Effective mass along ∇y from the ground state's density, in an oblique lattice with plane group p1

In the infinite continuum, H = −∇² + (∇²√ρ)/√ρ has ground state √ρ, where

ρ = 1 + 0.3 C₁ − 0.2 C₂ + 0.4 C₃
C₁ = cos x
C₂ = sin y
C₃ = cos(x − y)

The coordinates are the phases of the reciprocal basis vectors, in which ∇² = ∂x² + 0.5∂x∂y + 1.25∂y². For small k along ∇y the lowest band is φ|k|². Bound φ = m/m*, which is also a mean-field condensate's superfluid fraction at this density.

Bounds are rounded outwards (lower ones down, upper ones up). Percentages come from the printed numbers.

For periodic u, the state √ρ exp(iκ(y + u)) has energy κ²J, where J = ⟨ρ|∇(y + u)|²⟩ is a mean over the cell. The best u is exact to order κ², so φ = min J/1.25. Subdividing the cell proves 0.21 ≤ ρ ≤ 1.79, so φ ≥ 0.21. By Cauchy–Schwarz, any conserved current also gives a lower bound. A uniform one gives φ ≥ 1/⟨1/ρ⟩ ≥ 0.80. At fixed y, ρ averages to 1 − 0.2 sin y, so the best u(y) gives the harmonic mean of that, φ ≤ 0.980.

Any u has a residual r = ∇·ρ∇(y + u), and correcting it would lower J by exactly ⟨r (−∇·ρ∇)⁻¹ r⟩. Replacing ρ there by its extremes puts the minimum between J − R/0.21 and J − R/1.79, where R = ⟨r (−∇²)⁻¹ r⟩. These twelve waves are needed, with −∇²f = tf:

wave | t | mean square
f₁ = sin x | 1 | 1/2
f₂ = cos y | 1.25 | 1/2
f₃ = sin(x − y) | 1.75 | 1/2
f₄ = cos x | 1 | 1/2
f₅ = sin y | 1.25 | 1/2
f₆ = cos(x − y) | 1.75 | 1/2
f₇ = cos(x + y) | 2.75 | 1/2
f₈ = sin 2x | 4 | 1/2
f₉ = sin(2x − y) | 4.25 | 1/2
f₁₀ = cos(x − 2y) | 5 | 1/2
f₁₁ = sin 2y | 5 | 1/2
f₁₂ = sin(2x − 2y) | 7 | 1/2

∇y·∇C₁ = −0.25 f₁, ∇y·∇C₂ = 1.25 f₂ and ∇y·∇C₃ = f₃. So u = 0 has r = −0.075 f₁ − 0.25 f₂ + 0.4 f₃ and R = 0.075²×(1/2)/1 + 0.25²×(1/2)/1.25 + 0.4²×(1/2)/1.75 ≈ 0.07353, giving 0.719 ≤ φ ≤ 0.968, which gains nothing from below. Next vary u in f₁, f₂ and f₃.

−∇·(C₁∇f₁) = f₈
−∇·(C₂∇f₁) = (3/8) f₆ − (5/8) f₇
−∇·(C₃∇f₁) = (1/8) f₅ + (7/8) f₉
−∇·(C₁∇f₂) = (1/2) f₆ + (3/4) f₇
−∇·(C₂∇f₂) = (5/4) f₁₁
−∇·(C₃∇f₂) = (1/8) f₄ + (9/8) f₁₀
−∇·(C₁∇f₃) = −(1/2) f₅ + (5/4) f₉
−∇·(C₂∇f₃) = −(3/8) f₄ + (11/8) f₁₀
−∇·(C₃∇f₃) = (7/4) f₁₂

With coefficients c₁, c₂ and c₃, J = 1.25 + 0.075 c₁ + 0.25 c₂ − 0.4 c₃ + 0.5 c₁² + 0.625 c₂² + 0.875 c₃². Near its minimum, u = −0.07 f₁ − 0.2 f₂ + 0.23 f₃ has J ≈ 1.1765 and
r = −0.005 f₁ − 0.0025 f₃ − 0.00725 f₄ + 0.038 f₅ + 0.02475 f₆ + 0.05375 f₇ + 0.021 f₈ − 0.06175 f₉ + 0.15325 f₁₀ − 0.05 f₁₁ − 0.161 f₁₂.
Then R ≈ 0.00627 (its largest parts being 37% from f₁₀, 30% from f₁₂ and 9.2% from f₅), so 0.917 ≤ φ ≤ 0.939. The best u has the symmetry of ∇y·∇ρ, and all such waves up to a cutoff give:

symmetrized waves in u | J/1.25 ≤ | φ ≥ | φ ≤ | width/(1 − φ) | time
6 with t ≤ 1.75 | 0.941 | 0.919 | 0.939 | 31% | 1 ms
16 with t ≤ 5 | 0.9373 | 0.9278 | 0.9362 | 13% | 0.9 ms
38 with t ≤ 12.25 | 0.93483 | 0.93403 | 0.93474 | 1.1% | 1 ms
86 with t ≤ 29.75 | 0.934591 | 0.934545 | 0.934586 | 0.063% | 2 ms
192 with t ≤ 65.75 | 0.93457553 | 0.93457465 | 0.93457543 | 0.0012% | 4 ms

So 1.07000459 ≤ m*/m ≤ 1.07000549. Second order in ρ − 1 gives 1 − 0.07353/1.25, which is provably too high, by about 10% of 1 − φ. Along ∇x, φ lies in [0.9201, 0.9202], so that direction is heavier.

Changing the modulation gives:

ρ | second order | certified φ
1 + 0.15 C₁ − 0.1 C₂ + 0.2 C₃ | 0.9853 | [0.9849, 0.9850]
1 − 0.2 C₂ + 0.4 C₃ | 0.9434 | [0.9392, 0.9393]
1 + 0.3 C₁ + 0.4 C₃ | 0.9612 | [0.9583, 0.9584]
1 + 0.3 C₁ − 0.2 C₂ | 0.9778 | [0.9768, 0.9769]